Dicke model of 2 qubits with a diamagnetic term

N = 2 qubits with Pauli matrices X, Y, Z couple to an untruncated mode through q = a + a† and y = ΣXᵢ/√N. In units of a's quantum,
H = a†a + 0.25ΣZᵢ + 0.1q² + 0.6qy.
Enclose the ground energy E over all spin sectors, and ⟨q²⟩.

Bounds are rounded outwards (lower ones down, upper ones up), and product states' energies are rounded up. Gaps come from the printed numbers.

With |A|² = A†A, a†a = |a − a†|²/4 + q²/4 − 1/2, so the commuting coordinates x = (q, y) have the potential xᵀKx/4, with K = [1.4, 1.2; 1.2, 0]. The qubits' splitting is Δ = 0.5. If their total spin were an oscillator (Holstein–Primakoff), the squared frequencies would be the eigenvalues of diag(1, 0.5)(K + diag(0, 0.5)), so z² − 1.65z − 0.37 = 0 and z ≈ −0.200, 1.85. A negative root means that ⟨X⟩ = 0 is unstable at large N, so there is no estimate. A product state with ⟨X⟩ = 0.874, and each mode in its best Gaussian state, gives E ≤ −0.544. Ritz's method on 243 permutation-symmetric states about ⟨X⟩ = 0 gives E ≤ −0.658, a gain of C ≈ 0.114.

From below, subtract |A|²/4 for one operator A on each mode and each qubit, as if the ground state were a Gaussian in x.
For a: A = (a − a†) + 1.116q + 0.867y. Its commutator leaves (1.116 − 1)/2 = 0.058.
For a qubit: A = −icY + 1.05(X − y/√2) + (0.392q + 0.592y)/√2. Its own X has the weight 1.05 + (0.592 − 1.05)/2 = 0.821, so c = 0.5/0.821 ≈ 0.60901 makes the commutator supply 0.25Z. In the sum over the group, Σ(X − y/√N)² = N − y² and its cross terms cancel, so the group costs 2(c² + 1.05²)/4 ≤ 0.737.
Let W's rows be the linear forms in x that end each A. What is left of K is
K + diag(0, 1.05²) − WᵀW = [0.00088, 0.000364; 0.000364, 0.000347].
That is positive semidefinite, with the nonzero pivots 8.8e-4, 2.0e-4, so E ≥ 0.058 − 0.737 = −0.679.

With more digits, and with parts of W left out:
restriction | lower bound | gap/C | time
no x in the mode's A (adiabatic) | −1.136 | 4.2 | 10 ms
W diagonal | −1.151 | 4.3 | 10 ms
no q in the qubits' A | −0.728 | 0.61 | 10 ms
no y in the mode's A | −0.976 | 2.8 | 10 ms
no restriction | −0.679 | 0.18 | 10 ms

Re-optimized squares give H + 0.05q² ≥ −0.596 and H − 0.05q² ≥ −0.783. Subtracting E ≤ −0.658 and dividing shows 1.24 ≤ ⟨q²⟩ ≤ 2.5 in the ground state, where a's vacuum has 1.

With one thing changed, and C taken afresh in each row:
change | product state's ⟨X⟩ | its energy | oscillator estimate | E | gap/C
mode–qubit couplings × 0.25 | 0 | −0.408392 | −0.420160 | [−0.419955, −0.419927] | 0.0024
× 0.5 | 0 | −0.40839 | −0.46345 | [−0.45816, −0.45753] | 0.013
× 0.75 | 0.503 | −0.4137 | unstable | [−0.5361, −0.5311] | 0.043
× 1.5 | 0.976 | −1.119 | unstable | [−1.214, −1.158] | 1.4
× 2 | 0.993 | −1.9958 | unstable | [−2.0597, −2.0047] | 6.2
each N × 4 | 0.874 | −2.451 | unstable | [−2.573, −2.500] | 1.5
each N × 20 | 0.874 | −12.624 | unstable | [−12.737, −12.660] | 2.1